13 neutrons in the 0k17/2 shell with pairing and a quadrupole force: bounds on the lowest I = 5/2 level

13 neutrons occupy one j = 17/2 orbit, a finite basis of 18 states. In MeV,
H = −1.5 n₀ − 0.89 n₂ − 0.65 n₄ − 0.32 n₆ + 0.04 n₈ + 0.35 n₁₀ + 0.5 n₁₂ + 0.37 n₁₄ − 0.21 n₁₆,
where n_J counts the pairs of angular momentum J = 0, 2, …, 16. The pair energies are those of a quadrupole–quadrupole attraction, rounded, with a further 0.5 MeV of attraction for J = 0. Bound E, the lowest of the eight levels with total spin I = 5/2.

Bounds are rounded outwards (lower ones down, upper ones up), and the certificate's collected terms down. Gaps and percentages come from the printed numbers.

⟨H⟩ depends only on the mean n_J ≥ 0, so minimizing it under any conditions that every state obeys bounds E from below. There are 13·12/2 = 78 pairs, so E ≥ 78·(−1.5) = −117. Written as a sum over pairs, I² fixes X = 6 n₂ + 20 n₄ + 42 n₆ + 72 n₈ + 110 n₁₀ + 156 n₁₂ + 210 n₁₄ + 272 n₁₆ at I(I + 1) + 13·11·j(j + 1) = 35/4 + 46189/4 = 11556. These sum rules give −62.20, at n₀ ≈ 35.51 and n₁₆ ≈ 42.49.

The square of the rank-k multipole operator (k = 2, …, 17) can't be negative. Recoupled into pairs, it is G_k = 13 + 2 Σ R_k(J) n_J ≥ 0, with R_k(J) = −18{17/2 17/2 J; 17/2 17/2 k} (a 6j symbol). The five holes form pairs too. In a channel of w = 2J + 1 states, reordering the operators counts h_J = n_J + w(1 − 2·13/18) ≥ 0 of them, so n₀ ≥ 4/9, n₂ ≥ 20/9, n₄ ≥ 4, n₆ ≥ 52/9, n₈ ≥ 68/9, n₁₀ ≥ 28/3, n₁₂ ≥ 100/9, n₁₄ ≥ 116/9 and n₁₆ ≥ 44/3. With v particles unpaired (the seniority), the quasi-spin Casimir gives n₀ = (13 − v)(7 − v)/36. The levels divide into 1 with v = 3 and 7 with v = 5, so n₀ ≤ 10/9.

Of these 26 inequalities the minimum violates 16. Each step imposes the violated one that raises the bound most. Only the closest runners-up are named, and bounds come from the unrounded minima.
1. G₃ = 13 − (9044 n₀ + 7091 n₂ + 3241 n₄ − 994 n₆ − 3766 n₈ − 3595 n₁₀ − 329 n₁₂ + 3640 n₁₄ + 1904 n₁₆)/4522 is −75.9 there. Imposing G₃ ≥ 0 gives E ≥ −24.52, at n₀ ≈ 12.40, n₈ ≈ 31.44 and n₁₆ ≈ 34.16. In its place, G₁₇ (which was −58) would give −24.76, G₅ (which was −98) would give −29.15 and G₇ (which was −77) would give −41.08.
2. Imposing n₁₄ ≥ 116/9 gives E ≥ −13.10, at n₀ ≈ 9.37, n₈ ≈ 31.57, n₁₄ = 116/9 and n₁₆ ≈ 24.18. In its place, n₁₂ ≥ 100/9 would give −16.95, G₄ (which was −15) would give −20.83 and n₁₀ ≥ 28/3 would give −22.11.
3. Imposing n₁₂ ≥ 100/9 gives E ≥ −5.54, at n₀ ≈ 8.58, n₈ ≈ 26.20, n₁₂ = 100/9, n₁₄ = 116/9 and n₁₆ ≈ 19.23. In its place, G₄ (which was −12) would give −10.26.
4. Imposing n₁₀ ≥ 28/3 gives E ≥ −3.13, at n₀ ≈ 9.15, n₈ ≈ 17.86, n₁₀ = 28/3, n₁₂ = 100/9, n₁₄ = 116/9 and n₁₆ ≈ 17.66. In its place, G₇ (which was −31) would give −4.41.
5. Imposing n₀ ≤ 10/9 gives E ≥ −2.01, at n₀ = 10/9, n₄ ≈ 6.35, n₆ ≈ 18.08, n₁₀ = 28/3, n₁₂ = 100/9, n₁₄ = 116/9 and n₁₆ ≈ 19.13. In its place, G₁₅ (which was −19) would give −2.17.
6. Imposing n₈ ≥ 68/9 gives E ≥ −1.08, at n₀ = 10/9, n₄ ≈ 11.62, n₆ ≈ 5.73, n₈ = 68/9, n₁₀ = 28/3, n₁₂ = 100/9, n₁₄ = 116/9 and n₁₆ ≈ 18.65. In its place, G₄ (which was −4.3) would give −1.34.
7. G₆ ≈ 13 + 2 n₀ + 0.6347 n₂ − 0.7703 n₄ − 0.4437 n₆ + 0.6201 n₈ + 0.2212 n₁₀ − 0.6705 n₁₂ + 0.518 n₁₄ − 0.7248 n₁₆ is −3.81 there. Imposing G₆ ≥ 0 gives E ≥ −0.97, at n₀ = 10/9, n₂ ≈ 2.24, n₄ ≈ 7.39, n₆ ≈ 7.78, n₈ = 68/9, n₁₀ = 28/3, n₁₂ = 100/9, n₁₄ = 116/9 and n₁₆ ≈ 18.59. In its place, n₂ ≥ 20/9 would give −0.97.
Now all 26 hold. For a certificate, subtract the conditions with rounded multipliers, collect terms, and give all 78 pairs the lowest coefficient:
H ≥ H − 0.3094 G₃ − 0.7464 h₁₄ − 0.7154 h₁₂ − 0.3782 h₁₀ − 0.5096 (10/9 − n₀) − 0.09667 h₈ − 0.0304 G₆ − 0.001378 (X − 11556)
≥ 32.7699 − 0.4324 n₀ − 0.4324 n₂ − 0.4324 n₄ − 0.4324 n₆ − 0.4325 n₈ − 0.4325 n₁₀ − 0.4325 n₁₂ − 0.4325 n₁₄ − 0.4326 n₁₆
≥ 32.7699 − 78·0.4326 ≥ −0.98. The unrounded certificate, which isn't printed, proves the stronger −0.97.
Leaving out one group at a time, the linear program falls to −2.81 without the hole pairs, to −2.62 without the odd-rank G_k, to −1.36 without seniority and by just 0.0009 (before rounding) without the even-rank G_k.

Trial states in this sector bound E from above. The one of seniority 3, with n_J ≈ 1.11, 2.44, 4.36, 7.16, 8.79, 11.86, 12.12, 14.16, 16.00, gives E ≤ 3.48. One of greatest G₂, with n_J ≈ 0.48, 2.99, 5.58, 7.04, 8.31, 11.35, 11.72, 13.72, 16.82, gives E ≤ 2.46. The best I = 5/2 vector in 317 determinants (0.1 s), with n_J ≈ 0.52, 2.92, 5.55, 7.07, 8.34, 11.38, 11.67, 13.71, 16.83, gives E ≤ 2.45. The best vector's excess of 3.43 MeV over −0.98 comes from the certificate's terms (multiplier times value in the unrounded state), led by 0.3094·3.68 for G₃ (33%), 0.3782·2.05 for h₁₀ (23%), 0.7464·0.821 for h₁₄ (18%), 0.7154·0.561 for h₁₂ (12%) and 0.5096·0.593 for (10/9 − n₀) (9%).

For O of the form a†a†a† (T1) or a†a†a (T2), the three-body terms of O†O + OO† ≥ 0 cancel, which leaves 46 matrix conditions on the n_J, of size ≤ 9. Step 7 violates 15, above all T2 at rank 19/2. That one implies 54 n₀ + 123 n₂ − 63 n₄ − 16 n₆ + 46 n₈ + 33 n₁₀ − 38 n₁₂ + 35 n₁₄ − 29 n₁₆ ≥ 0, where step 7 has −109, and this cut alone gives −0.94. With all 46, a minimum (uncertified) has n_J ≈ 1.11, 2.85, 6.06, 7.42, 8.70, 9.34, 11.11, 13.29, 18.12.
conditions | E ≥ | gap | time
sum rules | −62.20 | 3552% | <1 ms
linear program | −0.97 | 188% | 4 ms
+ T1 | −0.97 | 188% | 30 ms
+ T2 | −0.24 | 148% | 70 ms
Gaps to the upper bound are shares of the 1.82 MeV of binding below 4.27, the mean energy of all states. So −0.24 ≤ E ≤ 2.45 MeV, with the lower bound from the T2 row, whose own certificate isn't printed.

Adding ⟨H⟩ ≤ 2.45 and extremizing each n_J encloses its mean in the true lowest state.
J | linear program | + T1, T2
0 | 0.44 to 1.12 | 0.44 to 1.12
2 | 2.22 to 5.53 | 2.22 to 4.79
4 | 4.00 to 9.00 | 4.00 to 7.61
6 | 5.77 to 11.34 | 5.77 to 9.87
8 | 7.55 to 13.41 | 7.55 to 12.04
10 | 9.33 to 13.70 | 9.33 to 12.94
12 | 11.11 to 15.82 | 11.11 to 14.83
14 | 12.88 to 17.12 | 12.88 to 16.54
16 | 15.23 to 18.60 | 15.52 to 18.15